Where Temple's bound loses for ¹A′, ³A′ and ³A″ in He₂H³⁺ (isosceles triangle with apex angle 90°, R = 0.8 bohr)

Two electrons move in the continuum around fixed nuclei: He(1) and H are each a distance R from He(2), at an angle of 90°, where R = 0.8. In atomic units Ĥ = h₁ + h₂ + 1/r₁₂, with h = −∇²/2 − 2/r_He(1) − 2/r_He(2) − 1/r_H. Energies omit the nuclear repulsion, 2/0.8 + 4/0.8 + 2/1.131 ≈ 9.268. The point group is Cs, with He(1) at (0.51, 0, 0), He(2) at (−0.25, −0.25, 0) and H at (−0.51, 0.51, 0). In each of the sectors ¹A′ (totally symmetric), ³A′ and ³A″ (transforming like z), the levels are E₀ ≤ E₁ ≤ …, with each multiplet counted once. How is a trial function's residual spread over kinetic energy, and what does weighting it gain?

Bounds are rounded outwards (lower ones and ρ down, upper ones up), and gaps and percentages come from the printed numbers. Gaps, w and w·m are rounded up, and shares of ‖r‖² down.

Certified lower bounds on the levels of h include −5.999 (1a′), −3.507 (2a′), −2.864 (3a′), −2.534 (1a″), −2.111 (4a′), −1.383 (2a″) and −1.332 (3a″). Their sums bound the levels of Ĥ, as the repulsion is positive. Bazley's projection, 1/r₁₂ ≥ (Q r₁₂ Q)⁻¹ with Q spanned by the pairs of 25 orbitals, restores part of it:

sector | some low configurations without repulsion | Bazley's E₀ ≥ | Bazley's E₁ ≥
¹A′ | (1a′)² −11.998, 1a′ 2a′ −9.506, 1a′ 3a′ −8.863 | −10.675 | −8.303
³A′ | 1a′ 2a′ −9.506, 1a′ 3a′ −8.863, 1a′ 4a′ −8.110 | −8.655 | −8.083
³A″ | 1a′ 1a″ −8.533, 1a′ 2a″ −7.382, 1a′ 3a″ −7.331 | −7.795 | −6.979

For a normalized ψ of K symmetrized correlated Gaussians, λ = ⟨Ĥ⟩ is an upper bound and r = (Ĥ − λ)ψ is the residual. If λ < ρ ≤ E₁, then (Ĥ − E₀)(Ĥ − ρ) ≥ 0, which gives Temple's E₀ ≥ λ − ‖r‖²/(ρ − λ). Even with half its kinetic energy, h is certified to stay above −8.3. So with T the electrons' kinetic energy and any s > 0, Ĥ + c ≥ (T + s)/2 for c = 16.6 + s/2. Dividing the product by Ĥ + c discounts the residual's short wavelengths, and gives the weighted bound E₀ ≥ λ − μ(ρ + c)/(ρ − λ) for a certified μ ≥ 2⟨r|(T + s)⁻¹|r⟩. Both norms are rounded up far enough to cover the rounding of λ.

Both norms come from m(t) = ⟨r|exp(−tT)|r⟩, in which kinetic energies above about 1/t are damped: ‖r‖² = m(0), and μ must be at least 2∫exp(−st)m(t)dt over t > 0. That integrand is convex, so trapezoids overestimate it, and any μ ≥ Σ w·m will do. The weight w is exp(−st) times the lengths of the intervals beside t, with 2/s for the unbounded one. Each sector's first table has m for several bases, and that sum for the largest, all rounded up. Its second compares some smaller bases' gaps with their error, estimated by the height δ of their λ above the best one.

¹A′ has ρ = −8.303, s = 5 and c = 19.1:

t | m, K = 16 | m, K = 64 | m, K = 256 | w | w·m
0 | 4.29 | 1.04 | 0.158 | 5.00×10⁻⁶ | 7.90×10⁻⁷
5×10⁻⁶ | not computed | not computed | 0.0107 | 2.00×10⁻⁵ | 2.14×10⁻⁷
2×10⁻⁵ | not computed | 0.277 | 0.00427 | 9.50×10⁻⁵ | 4.06×10⁻⁷
0.0001 | not computed | 0.110 | 0.00139 | 0.000480 | 6.68×10⁻⁷
0.0005 | 0.970 | 0.0419 | 0.000448 | 0.00190 | 8.52×10⁻⁷
0.002 | 0.416 | 0.0140 | 0.000179 | 0.00941 | 1.69×10⁻⁶
0.01 | 0.157 | 0.00373 | 5.40×10⁻⁵ | 0.0457 | 2.47×10⁻⁶
0.05 | 0.0315 | 0.000657 | 9.17×10⁻⁶ | 0.148 | 1.36×10⁻⁶
0.2 | 0.00418 | 7.18×10⁻⁵ | 1.09×10⁻⁶ | 0.203 | 2.22×10⁻⁷

The sum is at most 8.68×10⁻⁶. With μ = 8.68×10⁻⁶ and λ = −10.6008772 the gap is 8.68×10⁻⁶·10.797/2.2978772 ≤ 0.0000408, against Temple's 0.158/2.2978772 ≤ 0.0688. So E₀ ∈ [−10.6009180, −10.6008772].

K | λ | δ | ‖r‖² | μ | Temple gap/δ | weighted gap/δ
4 | −10.491 | 0.110 | 11.4 | 0.208 | 47 | 9.3
8 | −10.564 | 0.0369 | 8.12 | 0.0720 | 97 | 9.3
16 | −10.5909 | 0.00998 | 4.29 | 0.0207 | 188 | 9.8
32 | −10.5992 | 0.00168 | 2.34 | 0.00393 | 607 | 11
64 | −10.60064 | 0.000237 | 1.04 | 0.000593 | 1910 | 12

³A′ has ρ = −8.083, s = 5 and c = 19.1:

t | m, K = 16 | m, K = 64 | m, K = 256 | w | w·m
0 | 5.24 | 1.32 | 0.217 | 5.00×10⁻⁶ | 1.09×10⁻⁶
5×10⁻⁶ | not computed | not computed | 0.0239 | 2.00×10⁻⁵ | 4.78×10⁻⁷
2×10⁻⁵ | not computed | not computed | 0.00844 | 9.50×10⁻⁵ | 8.02×10⁻⁷
0.0001 | not computed | 0.223 | 0.00292 | 0.000480 | 1.41×10⁻⁶
0.0005 | 1.91 | 0.0717 | 0.00117 | 0.00190 | 2.23×10⁻⁶
0.002 | 0.837 | 0.0239 | 0.000494 | 0.00941 | 4.65×10⁻⁶
0.01 | 0.253 | 0.00762 | 0.000139 | 0.0457 | 6.36×10⁻⁶
0.05 | 0.0513 | 0.00143 | 2.14×10⁻⁵ | 0.148 | 3.17×10⁻⁶
0.2 | 0.00739 | 0.000138 | 2.31×10⁻⁶ | 0.203 | 4.69×10⁻⁷

The sum is at most 2.07×10⁻⁵. With μ = 2.07×10⁻⁵ and λ = −8.639392 the gap is 2.07×10⁻⁵·11.017/0.556392 ≤ 0.000410, against Temple's 0.217/0.556392 ≤ 0.391. So E₀ ∈ [−8.639802, −8.639392].

K | λ | δ | ‖r‖² | μ | Temple gap/δ | weighted gap/δ
2 | −8.162 | 0.477 | 14.1 | 0.614 | 374 | 180
4 | −8.463 | 0.176 | 11.7 | 0.284 | 175 | 47
8 | −8.567 | 0.0724 | 8.49 | 0.131 | 242 | 41
16 | −8.621 | 0.0184 | 5.24 | 0.0349 | 529 | 39

³A″ has ρ = −6.979, s = 5 and c = 19.1:

t | m, K = 16 | m, K = 64 | m, K = 256 | w | w·m
0 | 2.63 | 0.618 | 0.196 | 2.00×10⁻⁵ | 3.92×10⁻⁶
2×10⁻⁵ | not computed | not computed | 0.0104 | 0.000100 | 1.04×10⁻⁶
0.0001 | not computed | 0.0535 | 0.00311 | 0.000480 | 1.50×10⁻⁶
0.0005 | 0.695 | 0.0206 | 0.00117 | 0.00190 | 2.23×10⁻⁶
0.002 | 0.242 | 0.00992 | 0.000538 | 0.00941 | 5.07×10⁻⁶
0.01 | 0.0758 | 0.00377 | 0.000201 | 0.0457 | 9.19×10⁻⁶
0.05 | 0.0167 | 0.000781 | 4.31×10⁻⁵ | 0.148 | 6.38×10⁻⁶
0.2 | 0.00264 | 9.79×10⁻⁵ | 5.20×10⁻⁶ | 0.203 | 1.06×10⁻⁶

The sum is at most 3.04×10⁻⁵. With μ = 3.04×10⁻⁵ and λ = −7.782679 the gap is 3.04×10⁻⁵·12.121/0.803679 ≤ 0.000459, against Temple's 0.196/0.803679 ≤ 0.244. So E₀ ∈ [−7.783138, −7.782679].

K | λ | δ | ‖r‖² | μ | Temple gap/δ | weighted gap/δ
1 | −7.398 | 0.385 | 8.18 | 0.512 | 51 | 38
2 | −7.527 | 0.256 | 7.24 | 0.326 | 52 | 28
4 | −7.703 | 0.0797 | 6.90 | 0.147 | 120 | 31
8 | −7.757 | 0.0257 | 4.48 | 0.0440 | 224 | 27
32 | −7.7815 | 0.00118 | 1.28 | 0.00233 | 1352 | 30

At most 2.72 m(t) of ‖r‖² can lie at kinetic energies T < 1/t, so the rest lies higher. That share is shown for the largest basis, using a lower bound on its ‖r‖². The table also gives the factors by which the error and the two norms fall as K grows, and the enclosure's width relative to the ionization energy (the ion's ground energy, from a separate trial function, less this level's upper bound: −5.998 + 10.600 = 4.602 for ¹A′, −5.998 + 8.639 = 2.641 for ³A′, −5.998 + 7.782 = 1.784 for ³A″).

sector | share of ‖r‖² | K | δ falls by | μ by | ‖r‖² by | width | seconds for the largest basis
¹A′ | 1 − 2.72·0.0107/0.157 ≥ 81% at T > 200000 | 16 → 64 | 42 | 35 | 4.1 | 0.00089% | 54
³A′ | 1 − 2.72·0.0239/0.216 ≥ 69% at T > 200000 | 4 → 16 | 9.6 | 8.1 | 2.2 | 0.016% | 54
³A″ | 1 − 2.72·0.0104/0.195 ≥ 85% at T > 50000 | 4 → 32 | 68 | 63 | 5.4 | 0.026% | 82